Saturation field of competing exchange on the ruby lattice with the diameters of its hexagons, J = (0.6, 1, −1)

Spins 1/2 sit on the infinite ruby lattice with the diameters of its hexagons. Its 2D cell has six sites (A1 to A6), and A3(0,1) is A3 shifted by (0,1) cells. Each cell's 15 bonds form three symmetry classes:
class 1, J₁ = 0.6: A1–A4, A1–A5, A2–A3, A2–A6, A3–A6, A4–A5 (making triangles)
class 2, J₂ = 1: A1–A2, A1–A3(0,1), A2–A4(−1,0), A3–A5(−1,0), A4–A6(0,1), A5–A6 (making hexagons)
class 3, J₃ = −1: A1–A6(−1,1), A2–A5(−1,1), A3–A4(−1,−1) (diameters, making dimers)
H = Σ J Sᵢ·Sⱼ − h Σ Sᶻᵢ counts each bond once, with ħ = 1. Bound h*, the least h at which the fully polarized state is a ground state.

Bounds are rounded outwards (lower ones down, upper ones up), and a tiny safety margin can shift even round values. Gaps come from the printed bounds.

Let p₁, p₂, p₃ average the singlet projector Π = 1/4 − S·S by class, and n average ν = 1/2 − Sᶻ. A cell's energy exceeds the polarized state's by −3.6 p₁ − 6p₂ + 3p₃ + 6hn. Since 0 ≤ Πᵢⱼ ≤ νᵢ + νⱼ, and the antiferromagnetic couplings sum to 3.2 at A1, h* ≤ 3.2.

Give a magnon, or one flipped spin, the amplitudes u = 1, 0, −1, −1, 0, 1 on A1, A2, A3, A4, A5, A6 in every cell. A bond's Π is then (Δu)²/2, and by class Σ(Δu)² is 4 × 1² + 2 × 2² = 12, 4 × 1² + 2 × 2² = 12 and 0. So h* ≥ (0.6 × 12 + 12)/(2 × 4) = 12/5 = 2.4.

A search for compact bound states of two, three or four magnons found none that beats one magnon.

Spread the coefficients of −3.6 p₁ − 6p₂ + 3p₃ + 6hn over a cluster to make an operator W, perhaps with added terms whose weights cancel over equivalent places. If W ≥ 0, then summing its symmetry copies shows that no state lies below the polarized one, so h* ≤ h. Here is one of 12 clusters tried with tuned weights, the best trade-off of bound and simplicity in its size range:
I, A1 with its five neighbours and two further sites: A1, A6(−1,1), A4, A5, A2, A3(0,1), A4(−1,0), A5(−1,1)
The table has the best h at which a search by Newton's method certified each, to 0.001, with the number of free weights in brackets.
cluster | sites | equal weights | tuned weights | added pair terms | added three-site terms | gap relative to 2.400 | seconds
I | 8 | 3.307 | 2.401 (8) | 2.401 (22) | 2.401 (58) | 0.042% | 0.6

At h = 2.41, number the sites of I from 1 to 8 and share out these weights evenly:
Π, class 1, total −3.6: −2.4 over 1–3, 1–4; −1.2 over 3–4
Π, class 2, total −6: −2 over 1–5, 1–6; −2 over 2–7, 2–8; −2 over 5–7, 6–8
Π, class 3, total 3: 0.99 over 1–2; 2.01 over 5–8, 6–7
ν, total 14.46: 3.31 over 1; 1.51 over 2; 3.61 over 3, 4; 3.02 over 5, 6; 3.01 over 7, 8
With 1 to 6 flipped spins, W's lowest levels are 0.0050, 0.013, 0.17, 1.7, 3.5, 5.7, and no other sector of flipped spins goes below the least of them. Interval Cholesky factorization proves W ≥ 0.0049 outside the polarized state, where it vanishes, so h* ≤ 2.41. The table's 2.401 comes from a separate certificate at that h, with the weights tuned to seven decimals.

The best upper bound is the table's entry for I with tuned weights, whose certificate isn't printed. So 2.400 ≤ h* ≤ 2.401. The two sides are only 0.001 apart.